Weighted clusters for the spin-1 Heisenberg model on a modulated dice lattice, J = (−1, 0.5, 0.8)

Spins 1 sit on an infinite dice lattice with a periodic pattern of couplings. Its 2D cell has twelve sites (A, B1 to B3, C1 to C6, D1, D2), and C4(0,1) is C4 shifted by (0,1) cells. Each cell's 24 bonds form three symmetry classes:
class 1, J₁ = −1: A–C1, A–C2, A–C3, A–C4(0,1), A–C5, A–C6 (making six-arm stars)
class 2, J₂ = 0.5: B1–C2, B1–C3, B1–C4, B1–C5(0,−1), B2–C1, B2–C3, B2–C4(1,0), B2–C6(1,−1), B3–C1(−1,0), B3–C2, B3–C5(−1,0), B3–C6 (making a connected net)
class 3, J₃ = 0.8: B1–D1, B1–D2, B2–D1(1,0), B2–D2, B3–D1, B3–D2(−1,1) (making a connected net)
H = Σ J Sᵢ·Sⱼ counts each bond once, with ħ = 1. Bound the ground-state energy per site, e.

Bounds are rounded outwards (lower ones down, upper ones up). Gaps and percentages come from the printed numbers.

Let c₁, c₂, c₃ be the means of ⟨S·S⟩ over each class. Then e = −0.5 c₁ + 0.5 c₂ + 0.4 c₃. Adding angular momenta shows −c₁ ≥ −1 on a bond, 3c₃ ≥ −4 on a three-arm star (D1, B1, B3, B2(−1,0)) and 4c₂ + 2c₃ ≥ −7 on a six-arm star (B1, C2, C3, C4, D1, D2, C5(0,−1)). Multiplying by 0.5, 0.05 and 0.125 and summing gives e ≥ −1.5750.

Any state bounds e from above. These repeat a unit along the given cell vectors, perhaps with commuting or disjoint gates on top, so that interval arithmetic can evaluate them on the infinite lattice.
optimized unit | repeated by | e ≤
twelve unentangled spins | (1,0) (0,1) | −1.4 + 10⁻⁶
twelve spins with 24 commuting gates exp(−iθSᶻSᶻ), one a bond, in local axes | (1,0) (0,1) | −1.5035
two 10-site and four 1-site clusters | (1,0) (1,−2) | −1.4684
two 10-site and four 1-site clusters joined by eight 3-site gates | (1,0) (1,−2) | −1.5034

For Anderson's cluster bound, spread one cell's total couplings, −6 for c₁, 6 for c₂ and 4.8 for c₃, over the matching terms in a cluster, to make an operator W. Averaged over its symmetry copies, ⟨W⟩ = 12e in the ground state, so e ≥ λ/12 for its lowest eigenvalue λ. The weights can be tuned, and other terms added with weights that cancel over equivalent places, since neither changes that average. These are five of 27 clusters tried with tuned weights, each the best trade-off of bound and simplicity in its size range, except IV, picked as a weaker contrast:
I, a class-2 bond with three of its seven neighbours: B1, C2, C3, A, D1
II, a square with two of its ten neighbours: A, C1, B2, C3, D2, D1(1,0)
III, a square with four of its ten neighbours: A, C1, B2, C3, D2, D1(1,0), C4(1,0), C6(1,−1)
IV, a hexagon with two of its 13 neighbours: A, C1, B2, D2, B1, C2, C5, C6
V, a square with six of its ten neighbours: A, C1, B2, C3, D2, D1(1,0), B1, B3(1,0), C4(1,0), C6(1,−1)

The table has certified lower bounds on e, with the number of free weights in brackets. The gap is from a row's best bound to the best trial state's energy, relative to that energy's magnitude, 1.5035.
cluster | sites | bonds by class | equal weights | tuned weights | added pair terms | added four-site terms | gap | seconds
I | 5 | 2+2+1 | −1.6933 | −1.6933 (2) | −1.6933 (4) | −1.6933 (5) | 13% | <0.1
II | 6 | 2+2+2 | −1.6067 | none free | none free | none free | 6.9% | <0.1
III | 8 | 2+4+2 | −1.5529 | −1.5525 (1) | −1.5525 (8) | −1.5525 (32) | 3.3% | 0.6
IV | 8 | 4+2+2 | −1.7691 | −1.7489 (1) | −1.7423 (6) | −1.7421 (10) | 16% | 0.7
V | 10 | 2+6+4 | −1.6026 | −1.5498 (3) | −1.5446 (14) | not run | 2.7% | 21
On V, tuned weights close 53% of the gap from −1.6026 and added pair terms 5.2%. The 6 sites of II beat the 8 of IV by 0.1354.

Number the sites of III from 1 to 8. Each row's terms share its weight evenly.
for | terms | equal weight | mean in a ground state of that W | tuned weight
c₁ | 1–2, 1–4 | −6 | 0.994 | −6
c₂ | 2–3, 3–4 | 3 | −1.070 | 3.2
c₂ | 3–7, 3–8 | 3 | −1.113 | 2.8
c₃ | 3–5, 3–6 | 4.8 | −1.275 | 4.8
Equal weights let c₂ be −1.113 on 3–7 but −1.070 on the equivalent 2–3. Tuning gives these two terms the weights 1.4 and 1.6, and both means become −1.091 in a mixture of the tuned W's lowest states. For total Sᶻ = 4, 5, 6, 7, 8, W's lowest levels are −18.6293, −18.6293, −18.6293, −7.8616, 4.8000, and no other sector goes below the least of them. With these rounded weights, interval Cholesky factorization proves W ≥ −18.6293, so e ≥ −1.5525.

The best lower bound is the table's entry for V with added pair terms, whose certificate isn't printed. So −1.5446 ≤ e ≤ −1.5035, which is 0.1035 to 0.1446 below the unentangled state's −1.4. Quantum Monte Carlo on 768 sites at temperature 1/20 gives an uncertified −1.5201 ± 0.0003, 60% of the way from the lower bound to the upper.
uncertified mean | optimum of cluster V | best trial state | difference × coefficient in e
c₁ | 0.9943 | 0.9829 | 0.0057
c₂ | −1.1015 | −1.0984 | 0.0016
c₃ | −1.2416 | −1.1571 | 0.0338
The last column adds up to 0.0411, which is cluster V's gap.

Retuning cluster III, without added terms, at other values of J₂ gives these bounds, beside its uncertified means:
J₂ | e ≥ | c₁ | c₂ | c₃
−0.1 | −1.1690 | 1.00 | 0.76 | −1.48
0.1 | −1.1639 | 1.00 | −0.76 | −1.47
0.3 | −1.3428 | 1.00 | −0.99 | −1.37
0.7 | −1.7760 | 0.99 | −1.14 | −1.21
0.9 | −2.0072 | 0.99 | −1.17 | −1.15
1.3 | −2.4821 | 0.98 | −1.20 | −1.08
Used as a trial state at another J₂, the original ground state has energy e + (c₂)(J₂ − 0.5), which can't be below that row's bound. Since e ≤ −1.5035, J₂ = 1.3 gives c₂ ≥ (−2.4821 + 1.5035)/0.8 ≥ −1.224 and J₂ = 0.1 gives c₂ ≤ (−1.1639 + 1.5035)/(−0.4) ≤ −0.849.